Counting the bound states of the well e^(−r) + 12r²e^(−4r)

In the continuum in three dimensions, H = −∇² + V(r) (ħ = 1, mass ½), with V(r) = −120(e^(−r) + 12r²e^(−4r)). For E = 0, −30 and −60, limit the number N(ℓ) of levels below E with angular momentum ℓ, and the total Σ(2ℓ + 1)N(ℓ).

Limits and their constants are rounded outwards to the digits shown (lower ones down, upper ones up), before being turned into whole counts. The tables' limits and the percentages come from the printed numbers.

In t = ln r, N(ℓ) counts the levels of −d²/dt² − q below −λ², where λ = ℓ + ½ and q = r²(E − V). At E = 0, q = 120r²e^(−r) + 1440r⁴e^(−4r), which peaks at r ≈ 1.4. As q ≤ 78.48 ≤ 9.5², only ℓ ≤ 8 can count (Hardy). Each nodal interval needs its own share of ∫q₊^p dt, where q₊ = max(q, 0) (Bargmann for p = 1, otherwise Glaser–Martin–Grosse–Thirring):
∫q₊ dt = 615/4 = 153.75, times 1/2, gives N ≤ 76.88/λ
∫q₊² dt = 8677.1328046875, times 3/16, gives N ≤ 1627/λ³
∫q₊⁴ dt ≈ 3.8456×10⁷, times 945/8192, gives N ≤ 4437000/λ⁷
Solvable wells in t, with y ∝ r^b, give both limits. Pöschl and Teller's c + Ay/(1 + y)² has ⌈(√(A + b²/4) − 2√(λ² − c))/b − ½⌉ levels. A negative count means none. Interval arithmetic proves:
(a) Aimed at ℓ = 6, y = r/1.5 allows q ≥ −123.5 + 800y/(1 + y)², so N ≥ ⌈27.788 − 2√(λ² + 123.5)⌉.
(b) Aimed at ℓ = 0, y = (r/1.3)² allows q ≥ −5.69 + 320y/(1 + y)², so N ≥ ⌈8.458 − √(λ² + 5.69)⌉.
(c) Aimed at ℓ = 0, y = (r/1.5)² allows q ≤ 344y/(1 + y)², so N ≤ ⌈8.788 − λ⌉.
The table has the three integral limits that depend on λ, which are to be rounded down, and the lettered ones, which are to be rounded up. Then come the range that all the limits prove, and the true N from a validated node count.
ℓ | p=1 | p=2 | p=4 | (a) | (b) | (c) | proved | N
0 | 153.8 | 13100 | 568000000 | 5.53 | 6.02 | 8.29 | 7–9 | 8
1 | 51.3 | 483 | 260000 | 5.36 | 5.64 | 7.29 | 6–8 | 7
2 | 30.8 | 105 | 7270 | 5.006 | 5.002 | 6.29 | 6–7 | 6
3 | 21.97 | 37.95 | 690 | 4.48 | 4.22 | 5.29 | 5–6 | 5
4 | 17.1 | 17.9 | 119 | 3.80 | 3.36 | 4.29 | 4–5 | 4
5 | 13.98 | 9.78 | 29.2 | 2.98 | 2.46 | 3.29 | 3–4 | 4
6 | 11.9 | 5.93 | 9.06 | 2.03 | 1.53 | 2.29 | 3 | 3
7 | 10.3 | 3.86 | 3.33 | 0.97 | 0.58 | 1.29 | 1–2 | 2
8 | 9.05 | 2.65 | 1.39 | −0.20 | −0.38 | 0.29 | 0–1 | 0
The total, 243, is bracketed by 7 + 18 + 30 + 35 + 36 + 33 + 39 + 15 = 213 and 9 + 24 + 35 + 42 + 45 + 44 + 39 + 30 + 17 = 285. For ℓ ≤ 8, Bargmann alone allows 1345, and all the integrals 982. Numerically, as λ rises from ½, N drops at λ ≈ 0.643, 2.045, 3.324, 4.499, 5.588, 6.600, 7.542 and 8.431. These have Σλ ≈ 38.672 and Σλ³ ≈ 1626.9, which are 50% and 99.99% of their Lieb–Thirring limits, 76.88 and 1627.

At E = −30, q = 30r²(−1 + 4e^(−r) + 48r²e^(−4r)), which peaks at r ≈ 0.93 and vanishes at 1.61. As q ≤ 41.11 ≤ 6.5², only ℓ ≤ 5 can count. The integrals are about 48.347, 1388.5 and 1661200, so N ≤ 24.18/λ, 260.4/λ³ and 191700/λ⁷.
Morse's c + A(2y − y²) has ⌈(√A − √(λ² − c))/|b| − ½⌉ levels.
(a) Aimed at ℓ = 4, y = r/0.93 allows q ≥ −42.73 + 83(2y − y²), so N ≥ ⌈8.610 − √(λ² + 42.73)⌉.
(b) Aimed at ℓ = 0, y = r^(3/2) allows q ≥ −3.11 + 39(2y − y²), so N ≥ ⌈3.663 − 2√(λ² + 3.11)/3⌉.
(c) Aimed at ℓ = 4, y = (r/0.87)⁴ allows q ≤ 11.37 + 132y/(1 + y)², so N ≤ ⌈2.416 − √(λ² − 11.37)/2⌉ for λ² > 11.37.
(d) Aimed at ℓ = 0, y = (r/0.87)^(5/2) allows q ≤ 0.14 + 168y/(1 + y)², so N ≤ ⌈4.709 − 4√(λ² − 0.14)/5⌉.
ℓ | p=1 | p=2 | p=4 | (a) | (b) | (c) | (d) | proved | N
0 | 48.4 | 2090 | 24600000 | 2.05 | 2.44 | none | 4.45 | 3–5 | 3
1 | 16.2 | 77.2 | 11300 | 1.90 | 2.11 | none | 3.55 | 3–4 | 3
2 | 9.68 | 16.7 | 315 | 1.61 | 1.62 | none | 2.74 | 2–3 | 2
3 | 6.91 | 6.08 | 29.8 | 1.19 | 1.05 | 1.95 | 1.93 | 2 | 2
4 | 5.38 | 2.86 | 5.14 | 0.67 | 0.44 | 0.93 | 1.13 | 1 | 1
5 | 4.40 | 1.57 | 1.26 | 0.06 | −0.19 | 0.25 | 0.32 | 1 | 1
The total, 56, is bracketed by 3 + 9 + 10 + 14 + 9 + 11 = 56 and 5 + 12 + 15 + 14 + 9 + 11 = 66.

At E = −60, q = 60r²(−1 + 2e^(−r) + 24r²e^(−4r)), which peaks at r ≈ 0.72 and vanishes at 1.12. As q ≤ 20.91 ≤ 5.5², only ℓ ≤ 4 can count. The integrals are about 21.447, 307.76 and 94263, so N ≤ 10.73/λ, 57.71/λ³ and 10880/λ⁷.
(a) Aimed at ℓ = 3, y = (r/0.72)^(5/4) allows q ≥ −19.34 + 40(2y − y²), so N ≥ ⌈4.559 − 4√(λ² + 19.34)/5⌉.
(b) Aimed at ℓ = 0, y = (r/0.75)² allows q ≥ −0.21 + 20(2y − y²), so N ≥ ⌈1.736 − √(λ² + 0.21)/2⌉.
(c) Aimed at ℓ = 3, y = (r/0.7)⁴ allows q ≤ 5.25 + 64y/(1 + y)², so N ≤ ⌈1.562 − √(λ² − 5.25)/2⌉ for λ² > 5.25.
(d) Aimed at ℓ = 0, y = (r/0.59)³ allows q ≤ 0.12 + 100y/(1 + y)², so N ≤ ⌈2.871 − 2√(λ² − 0.12)/3⌉.
ℓ | p=1 | p=2 | p=4 | (a) | (b) | (c) | (d) | proved | N
0 | 21.5 | 462 | 1400000 | 1.01 | 1.39 | none | 2.64 | 2–3 | 2
1 | 7.16 | 17.1 | 637 | 0.84 | 0.95 | none | 1.90 | 1–2 | 2
2 | 4.30 | 3.70 | 17.9 | 0.51 | 0.46 | 1.07 | 1.23 | 1–2 | 1
3 | 3.07 | 1.35 | 1.70 | 0.06 | −0.03 | 0.24 | 0.55 | 1 | 1
4 | 2.39 | 0.64 | 0.30 | −0.48 | −0.53 | −0.37 | −0.12 | 0 | 0
The total, 20, is bracketed by 2 + 3 + 5 + 7 = 17 and 3 + 6 + 10 + 7 = 26.